Temple's inequality for the transverse-field Ising model on a triangle with three tails

The bonds ⟨ij⟩ are 1–2, 1–3, 1–4, 2–3, 2–5, 3–6. With Pauli matrices, H = Σ J ZᵢZⱼ − Σ h Xᵢ. Enclose the lowest eigenvalue E₀ for
  (a) J = 2; h = 1
  (b) J = 1; h = 2

Bounds on energies and overlaps are rounded outwards (lower ones down, upper ones up). Percentages come from the rounded numbers as printed.

(a) No off-diagonal element is positive, so by Perron–Frobenius some ground state is nonnegative and has every symmetry. Up to the site permutations (1 2 3)(4 5 6) and (1 2)(4 5), and flipping all spins, the amplitudes (with their weights) are ψ₁ on ↑↑↑↑↑↑ (2), ψ₂ on ↓↑↑↑↑↑ (6), ψ₃ on ↑↑↑↓↑↑ (6), ψ₄ on ↓↓↑↑↑↑ (6), ψ₅ on ↓↑↑↓↑↑ (6), ψ₆ on ↓↑↑↑↓↑ (12), ψ₇ on ↑↑↑↓↓↑ (6), ψ₈ on ↓↓↓↑↑↑ (2), ψ₉ on ↓↓↑↓↑↑ (12), ψ₁₀ on ↓↓↑↑↑↓ (6). The weight w counts the configurations that share an amplitude. H is symmetric for the squared norm Σ wψ², and ⟨H⟩ = Σ wψ(Hψ)/Σ wψ². On the amplitudes, H acts as
  (Hψ)₁ = 12ψ₁ − 3ψ₂ − 3ψ₃
  (Hψ)₂ = −ψ₁ − 2ψ₄ − ψ₅ − 2ψ₆
  (Hψ)₃ = −ψ₁ + 8ψ₃ − ψ₅ − 2ψ₆ − 2ψ₇
  (Hψ)₄ = −2ψ₂ − 4ψ₄ − ψ₈ − 2ψ₉ − ψ₁₀
  (Hψ)₅ = −ψ₂ − ψ₃ + 4ψ₅ − 4ψ₉
  (Hψ)₆ = −ψ₂ − ψ₃ − 4ψ₆ − 2ψ₉ − 2ψ₁₀
  (Hψ)₇ = −2ψ₃ + 4ψ₇ − ψ₈ − 2ψ₉ − ψ₁₀
  (Hψ)₈ = −3ψ₄ − 3ψ₇
  (Hψ)₉ = −ψ₄ − 2ψ₅ − 2ψ₆ − ψ₇
  (Hψ)₁₀ = −ψ₄ − 4ψ₆ − ψ₇ − 8ψ₁₀

Delete row and column 10. What is left maps (1, 3, 1, 5, 2, 4, 1, 3, 3) to (0, −21, −5, −35, −8, −26, −7, −18, −18), so none of its levels is below the smallest entry-by-entry ratio of the second vector to the first (Barta). By interlacing, the second level of these equations is at least β = −7. Then ⟨(H − E₀)(H − β)⟩ ≥ 0 gives E₀ ≥ ⟨H⟩ − σ²/(β − ⟨H⟩), for a state of variance σ² with ⟨H⟩ < β (Temple), while E₀ ≤ ⟨H⟩.

ψ = (0, 1, 0, 1, 0, 2, 0, 0, 1, 4) has Hψ = (−3, −6, −4, −12, −5, −19, −6, −3, −5, −41), and
  ⟨ψ|ψ⟩ = 6 + 6 + 48 + 12 + 96 = 168
  ⟨ψ|Hψ⟩ = −36 − 72 − 456 − 60 − 984 = −1608
  ⟨Hψ|Hψ⟩ = 18 + 216 + 96 + 864 + 150 + 4332 + 216 + 18 + 300 + 10086 = 16296
So ⟨H⟩ = −1608/168 = −67/7 ≤ −9.5714 and σ² = 16296/168 − (1608/168)² ≈ 5.3878. In terms of the three sums, Temple's bound is (β⟨ψ|Hψ⟩ − ⟨Hψ|Hψ⟩)/(β⟨ψ|ψ⟩ − ⟨ψ|Hψ⟩), so E₀ ≥ [−7·(−1608) − 16296]/[−7·168 + 1608] = −35/3 ≥ −11.6667.

ψ = (0, 2, 1, 4, 1, 6, 2, 2, 2, 15) has Hψ = (−9, −21, −9, −41, −7, −61, −15, −18, −20, −150), and
  ⟨ψ|ψ⟩ = 24 + 6 + 96 + 6 + 432 + 24 + 8 + 48 + 1350 = 1994
  ⟨ψ|Hψ⟩ = −252 − 54 − 984 − 42 − 4392 − 180 − 72 − 480 − 13500 = −19956
  ⟨Hψ|Hψ⟩ = 162 + 2646 + 486 + 10086 + 294 + 44652 + 1350 + 648 + 4800 + 135000 = 200124
So ⟨H⟩ = −19956/1994 = −9978/997 ≤ −10.0080 and σ² = 200124/1994 − (19956/1994)² ≈ 0.2025. Then E₀ ≥ [−7·(−19956) − 200124]/[−7·1994 + 19956] ≥ −10.0754. This state's squared overlap with the ground state is at least (β − ⟨H⟩)/(β − E₀) (Eckart), and so by the lower bound at least 0.978.

Hence −10.0754 ≤ E₀ ≤ −10.0080, a gap of 3.4% of the trial energy's depth below the best unsymmetrized configuration (at −8). Numerically (uncertified) E₀ ≈ −10.0223, so the lower bound has 79% of the slack.

(b) Now
  (Hψ)₁ = 6ψ₁ − 6ψ₂ − 6ψ₃
  (Hψ)₂ = −2ψ₁ − 4ψ₄ − 2ψ₅ − 4ψ₆
  (Hψ)₃ = −2ψ₁ + 4ψ₃ − 2ψ₅ − 4ψ₆ − 4ψ₇
  (Hψ)₄ = −4ψ₂ − 2ψ₄ − 2ψ₈ − 4ψ₉ − 2ψ₁₀
  (Hψ)₅ = −2ψ₂ − 2ψ₃ + 2ψ₅ − 8ψ₉
  (Hψ)₆ = −2ψ₂ − 2ψ₃ − 2ψ₆ − 4ψ₉ − 4ψ₁₀
  (Hψ)₇ = −4ψ₃ + 2ψ₇ − 2ψ₈ − 4ψ₉ − 2ψ₁₀
  (Hψ)₈ = −6ψ₄ − 6ψ₇
  (Hψ)₉ = −2ψ₄ − 4ψ₅ − 4ψ₆ − 2ψ₇
  (Hψ)₁₀ = −2ψ₄ − 8ψ₆ − 2ψ₇ − 4ψ₁₀

Delete row and column 6. What is left maps (2, 3, 2, 5, 3, 3, 5, 3, 3) to (−18, −30, −14, −50, −28, −30, −48, −28, −28), so β = −10.

ψ = (1, 2, 2, 3, 2, 3, 2, 2, 2, 4) has Hψ = (−18, −30, −18, −34, −20, −38, −24, −30, −30, −50), and
  ⟨ψ|ψ⟩ = 2 + 24 + 24 + 54 + 24 + 108 + 24 + 8 + 48 + 96 = 412
  ⟨ψ|Hψ⟩ = −36 − 360 − 216 − 612 − 240 − 1368 − 288 − 120 − 720 − 1200 = −5160
  ⟨Hψ|Hψ⟩ = 648 + 5400 + 1944 + 6936 + 2400 + 17328 + 3456 + 1800 + 10800 + 15000 = 65712
So ⟨H⟩ = −5160/412 = −1290/103 ≤ −12.5242 and σ² = 65712/412 − (5160/412)² ≈ 2.6378. Then E₀ ≥ [−10·(−5160) − 65712]/[−10·412 + 5160] = −882/65 ≥ −13.5693.

ψ = (5, 9, 6, 11, 7, 12, 7, 9, 9, 15) has Hψ = (−60, −116, −76, −142, −88, −150, −94, −108, −112, −192), and
  ⟨ψ|ψ⟩ = 50 + 486 + 216 + 726 + 294 + 1728 + 294 + 162 + 972 + 1350 = 6278
  ⟨ψ|Hψ⟩ = −600 − 6264 − 2736 − 9372 − 3696 − 21600 − 3948 − 1944 − 12096 − 17280 = −79536
  ⟨Hψ|Hψ⟩ = 7200 + 80736 + 34656 + 120984 + 46464 + 270000 + 53016 + 23328 + 150528 + 221184 = 1008096
So ⟨H⟩ = −79536/6278 ≤ −12.6690 and σ² = 1008096/6278 − (79536/6278)² ≈ 0.0723. Then E₀ ≥ [−10·(−79536) − 1008096]/[−10·6278 + 79536] ≥ −12.6962. This state's squared overlap with the ground state is at least 0.989.

Hence −12.6962 ≤ E₀ ≤ −12.6690, a gap of 0.31% of the trial energy's depth below the best unsymmetrized configuration (at −4). Numerically E₀ ≈ −12.6737, so the lower bound has 83% of the slack.